Relaxation rate of a birth–death process with cooperatively repressed production

A count n = 0, 1, 2, … rises by one at rate b(n) = 100/(n² + 9) (cooperatively repressed production) and falls by one at rate d(n) = 0.25n + 0.02n(n − 1)(n − 2) (decay + three-body loss). Bound the generator's gap Δ, with no cut-off on n.

Bounds are rounded outwards (lower ones down, upper ones up), and the constant B in Hardy's inequality is rounded up. Percentages come from the printed bounds.

For any observable f, the differences f(n+1) − f(n) decay under a tridiagonal matrix whose row n is −d(n), a(n) = b(n) + d(n+1), −b(n+1). Constants drop out, so its lowest level is Δ. A positive trial vector with successive ratios v(n) gives Chen's Barta-type bound Δ ≥ inf κ(n), κ = a(n) − d(n)/v(n−1) − b(n+1)v(n).
With v = 1, κ = (6n⁶ + 6n⁵ + 127n⁴ + 44n³ + 907n² + 19910n + 12250)/[100(n² + 9)(n² + 2n + 10)], and runs 49/36, 133/52, 2.51, 2.17, 2.03, 2.17, …. Its least value is at n = 0, so Δ ≥ 49/36.

From π(n+1)/π(n) = b(n)/d(n+1), the equilibrium π runs 7.2×10⁻⁶, 0.00032, 0.0064, 0.056, 0.212, 0.346, 0.261, 0.097, 0.019, 0.0021, …, with median 5. Hardy's inequality gives Δ ≥ 1/(4B), where B is the largest product of a tail's probability and the resistance Σ1/(πb) between it and the median. From the unrounded π, the largest on each side are 0.275 × 1.18 for n ≤ 4 and 0.380 × 0.984 for n ≥ 6. So Δ ≥ 1/(4 × 0.374) ≥ 0.668.

To force κ ≥ x, take p(n) = b(n+1)v(n) from the pivots p(n) = a(n) − x − b(n)d(n)/p(n−1). Long values of b, d and a are shown to five digits, but used unrounded:
n | b | d | a | p at x = 2.24, rounded down | at 2.25, up
0 | 100/9 | 0 | 409/36 | 9.121 | 9.112
1 | 10 | 0.25 | 10.5 | 7.985 | 7.976
2 | 100/13 | 0.5 | 8.5623 | 5.84 | 5.831
3 | 50/9 | 0.87 | 1583/225 | 3.967 | 3.957
4 | 4 | 1.48 | 6.45 | 2.717 | 2.704
5 | 50/17 | 2.45 | 1163/170 | 1.949 | 1.927
6 | 20/9 | 3.9 | 1471/180 | 1.485 | 1.425
7 | 50/29 | 5.95 | 7572/725 | 1.295 | 0.9952
8 | 100/73 | 8.72 | 13.700 | 2.235 | −0.5529
9 | 10/9 | 12.33 | 1621/90 | – | –
As p(8) ≥ b(9), continue with v = 1. Then κ(9 + j) − 2.24 ≥ (6j⁶ + 330j⁵ + 7463j⁴ + 88444j³ + 572831j² + 1897166j + 2475730)/[100(j² + 18j + 90)(j² + 20j + 109)] ≥ 0, so Δ ≥ 2.24. The pivot −0.5529 shows that a finite block has a level at or below 2.25, so Δ ≤ 2.25.

The same two tests, with x optimized:
pivots kept | tail v | Δ ≥ | Δ ≤ | width over the best upper bound | seconds
2 | 1 | 2.02 | 9.30 | 324% | 0.2
3 | 1 | 2.02 | 7.17 | 229% | 0.2
5 | 1 | 2.08 | 3.73 | 73% | 0.2
6 | 1 | 2.12 | 2.84 | 32% | 0.2
8 | 1 | 2.2380 | 2.275 | 1.6% | 0.2
9 | 1 | 2.24487 | 2.2483 | 0.15% | 0.2
11 | 1 | 2.24553 | 2.24554 | <0.001% | 0.2

So 2.24553 ≤ Δ ≤ 2.24554, a width of under 0.001% of the upper bound. Hardy reaches 30% of that bound, and v = 1 reaches 61%. The test function n has ⟨b⟩/Var n ≈ 3.01/1.33, about 1.01 times that bound (uncertified).